Two equal rooms joined by one door

The hard box 0 < x < 8, 0 < y < 4 has a thin hard wall at x = 4, open for 1 < y < 2. Bound the lowest levels of the continuum −∇².

Bounds, including those on the lowest level's shift, are rounded outwards (lower ones down, upper ones up). Gaps and the shift come from the printed numbers.

Without the wall, the first levels are 5π²/64 = 0.7711 and π²/8 = 1.233701. With the door shut, the first is π²/8 = 1.233701. At energy E, the mode sin qy with q = mπ/4 has κ = √(q² − E), and with unit value at the wall and zero at both ends, its slope drops there by D = 2κ coth 4κ.

Weinstein's method lowers the levels by relaxing ψ = 0 on the wall to the single condition ∫gψ dy = 0. Take g = 2 on (0, 0.75), 9 on (0.75, 1), 12 on (2, 2.25) and 3 on (2.25, 4), so that G = ∫g sin qy dy = [2 + 7 cos(3q/4) − 9 cos(q) + 12 cos(2q) − 9 cos(9q/4) − 3 cos(4q)]/q. At E = 1.16:

m | κ | D | G | G²/D ≤
1 | 0.736987i | −7.516 | 7.9095 | −8.323
2 | 1.1434 | 2.287 | −1.277 | 0.714
3 | 2.0956 | 4.191 | 2.121 | 1.074
4 | 2.951 | 5.902 | 2.765 | 1.296
5 | 3.7764 | 7.553 | 3.051 | 1.233
6 | 4.5877 | 9.175 | −3.4002 | 1.261
7 | 5.391 | 10.78 | −2.561 | 0.609
8 | 6.190 | 12.38 | 0.318 | 0.009
9 | 6.986 | 13.97 | 1.606 | 0.185
10 | 7.780 | 15.56 | −1.270 | 0.104

The later terms add at most 1.530, for a total of at most −0.308. A negative total means that the constraint removes the one level below E, so λ₁ ≥ 1.16. From above, let ψ solve −∇²ψ = Eψ in each room. Across the door it is piecewise linear, with 0 at the ends and 1 at 1.5. Its transform is F = [−2 sin(q) + 4 sin(3q/2) − 2 sin(2q)]/q². At E = 1.2:

m | κ | D | F | F²D ≤
1 | 0.763642i | −17.51 | 0.456 | −3.640
2 | 1.1258 | 2.252 | 0.3357 | 0.254
3 | 2.086 | 4.172 | −0.170 | 0.121
4 | 2.9444 | 5.889 | −0.4053 | 0.968
5 | 3.7711 | 7.5422 | −0.13725 | 0.143
6 | 4.5833 | 9.167 | 0.2174 | 0.434
7 | 5.388 | 10.78 | 0.2352 | 0.597
9 | 6.983 | 13.97 | −0.1423 | 0.283
10 | 7.777 | 15.55 | −0.0783 | 0.096
11 | 8.570 | 17.14 | 0.028 | 0.014

The modes that the table skips have F = 0. The later terms add at most 0.125, for a total of at most −0.605. This has the sign of ∫|∇ψ|² − Eψ², so λ₁ ≤ 1.2. With several functions of each kind the sums become matrices, whose negative eigenvalues count the levels. The first row below starts afresh, with a constant g on each piece of wall and a single hat function in each door, and later rows subdivide these, most finely near the wall's tips. Levels that the first row already fixes to within 0.05% are left out.

functions g, ψ | λ₁ | λ₃ | λ₄ | λ₁'s gap/shift | time
2, 1 | 1.112 to 1.194 | 2.51 to 2.89 | 3.069 to 3.085 | 146% | 0.1 s
7, 3 | 1.169 to 1.185 | 2.774 to 2.843 | 3.076 to 3.083 | 29% | 0.1 s
13, 7 | 1.1757 to 1.1794 | 2.799 to 2.817 | 3.080 to 3.082 | 6.6% | 0.2 s
27, 17 | 1.17742 to 1.17772 | 2.807 to 2.809 | 3.081 to 3.082 | 0.54% | 0.2 s

The shift of λ₁ from the shut room is 0.05598 to 0.05629, and the table divides by the first. This shift is also the splitting from the lowest odd state, since that ignores the door.